A particle in a floor plan of 16 rectangles

· A B C · ·
· · D E F ·
· · G H I J
K L M N O ·
· · P · · ·

The columns are 1, 1, 1, 4, 1 and 2 wide, and the rows, from the top, 2, 1, 3, 3 and 3 high. Bound the lowest eigenvalue λ of the continuum −∇² in the lettered region, with ψ = 0 on its walls. How is the kinetic energy shared between the directions?

Bounds, including the ranges in percent, are rounded outwards (lower ones down, upper ones up). Gaps and those ranges come from the printed bounds.

Enlarging the region lowers λ, so the enclosing 10×12 box gives λ ≥ π²(1/100 + 1/144) ≥ 0.1672. Rounding it into a disc of the same area 69 also lowers it (Faber–Krahn), so λ ≥ 2.4048²π/69 ≥ 0.2633. Along a wall-to-wall chord of length ℓ, the kinetic energy is at least π²/ℓ² per unit probability. Summed over the axis-parallel chords through a point, 1/ℓ² is 1/144 + 1/64 = 13/576 in G and M; 1/81 + 1/64 = 145/5184 in H and N; 1/144 + 1/36 = 5/144 in B and D; 1/64 + 1/49 = 113/3136 in I and O; 1/81 + 1/36 = 13/324 in C and E; 1/49 + 1/36 = 85/1764 in F; and no less in A, J, K, L and P. So λ ≥ 13π²/576 ≥ 0.2227.

The inscribed 6×7 rectangle DEFGHIMNO gives λ ≤ 85π²/1764 ≤ 0.4756. A better trial state mixes the normalized ground states of four rectangles, each extended by zero: u₁ on DEFGHIMNO (6×7, level 0.4756), u₂ on BCDEGHMN (5×9, level 0.5167), u₃ on GHIJ (8×3, level 1.251) and u₄ on KLMNO (8×3, level 1.251). Where they overlap, (∫uᵢuⱼ, ∫∇uᵢ·∇uⱼ) is (0.868, 0.345) for u₁u₂; (0.640, 0.228) for u₁u₃; (0.443, 0.158) for u₁u₄; (0.546, 0.151) for u₂u₃; (0.322, 0.0890) for u₂u₄. These are rounded to the safe side, and ψ = 10u₁ + 7u₂ + u₃ + u₄ has ∫ψ² ≥ 306.332 and ∫|∇ψ|² ≤ 134.7603, so λ ≤ 0.4400.

Hersch's method gives each shared edge its own number p, and adds p∫ψ² over that edge to the energy on one side and −p∫ψ² on the other, which changes nothing in total. Each rectangle then separates into intervals with these Robin coefficients at their ends (∞ at walls), and λ is at least the lowest rectangle's level. The table gives each interval's two coefficients and its ground state, with rounded constants and coordinates measured within the rectangle, and adds up the exact levels, each rounded down.

rectangle | x ends: ground state | y ends: ground state | level ≥
A | (∞, −1.62): sinh(1.45x) | (∞, ∞): sin(πy/2) | −2.107 + 2.467 = 0.360
B | (1.62, −0.74): sinh(0.497x + 0.32) | (0, ∞): cos(πy/4) | −0.248 + 0.616 = 0.368
C | (0.74, ∞): sin(0.613(4−x)) | (−0.51, ∞): sinh(0.123(2−y)) | 0.375 − 0.016 = 0.359
D | (∞, −0.85): sin(0.661x) | (−0.06, 0): cosh(0.247(1−y)) | 0.436 − 0.062 = 0.374
E | (0.85, 0.98): sin(0.524(4−x) + 0.49) | (−0.28, 0.51): sin(0.285(1−y) + 0.51) | 0.274 + 0.080 = 0.354
F | (−0.98, ∞): sin(0.244(1−x)) | (−0.9, ∞): sin(0.542(1−y)) | 0.059 + 0.294 = 0.353
G | (∞, −0.85): sin(0.661x) | (−0.23, 0.06): cosh(0.290(3−y) + 0.21) | 0.436 − 0.085 = 0.351
H | (0.85, 0.48): sin(0.467x + 0.50) | (0.17, 0.28): cos(0.364y − 0.44) | 0.218 + 0.132 = 0.350
I | (−0.48, 0.91): sinh(0.0771(1−x) + 0.085) | (0.67, 0.9): cos(0.605y − 0.84) | −0.006 + 0.366 = 0.360
J | (−0.91, ∞): sinh(0.852(2−x)) | (∞, ∞): sin(πy/3) | −0.726 + 1.096 = 0.370
K | (∞, −1.23): sinh(0.850x) | (∞, ∞): sin(πy/3) | −0.723 + 1.096 = 0.373
L | (1.23, −0.91): sinh(0.852x + 0.85) | (∞, ∞): sin(πy/3) | −0.726 + 1.096 = 0.370
M | (0.91, −0.47): sin(0.104x + 0.11) | (3.08, 0.23): sin(0.586y + 0.19) | 0.010 + 0.343 = 0.353
N | (0.47, 0.73): sin(0.454(4−x) + 0.56) | (∞, −0.17): sin(0.385y) | 0.206 + 0.148 = 0.354
O | (−0.73, ∞): sin(0.876(1−x)) | (∞, −0.67): sinh(0.642y) | 0.767 − 0.413 = 0.354
P | (∞, ∞): sin(πx) | (∞, −3.08): sinh(3.08y) | 9.869 − 9.487 = 0.382

Hence λ ≥ 0.350, set by H. Subdividing tightens this. Each row below uses the optimal p on its grid for the lower bound, and Rayleigh–Ritz with piecewise biquadratic functions for the upper one. Graded parts grow as 1:3:5:… from both ends.

parts per side | numbers p | functions | lower | upper | gap/upper | time
1 | 20 | 41 | 0.353 | 0.378 | 6.6% | 6 ms
2 equal | 104 | 209 | 0.359 | 0.375 | 4.3% | 20 ms
4 equal | 464 | 929 | 0.3659 | 0.3726 | 1.8% | 40 ms
8 equal | 1952 | 3905 | 0.3690 | 0.3721 | 0.83% | 0.1 s
8 graded | 1952 | 3905 | 0.3703 | 0.3718 | 0.40% | 0.3 s
16 graded | 8000 | 16001 | 0.37126 | 0.37167 | 0.11% | 1.0 s

The certificate's 0.350 closes 80% of the gap between Faber–Krahn's 0.2633 and the upper bound 0.37167.

Let T be the ground state's kinetic energy along the x axis. Multiplying that term by t is the same as dividing lengths along the axis by √t, and the new level is at most 0.37167 + (t − 1)T.

t | lower | upper | hence
0.25 | 0.19279 | 0.19299 | T ≤ 0.239
0.64 | 0.28911 | 0.28956 | T ≤ 0.230
0.81 | 0.32843 | 0.32899 | T ≤ 0.228
1.21 | 0.41666 | 0.41749 | T ≥ 0.214
1.44 | 0.46530 | 0.46629 | T ≥ 0.212
4 | 0.9550 | 0.9576 | T ≥ 0.194

With 0.37126 ≤ λ ≤ 0.37167, T is 57% to 62% of λ along x (the best trial state has 59.6%).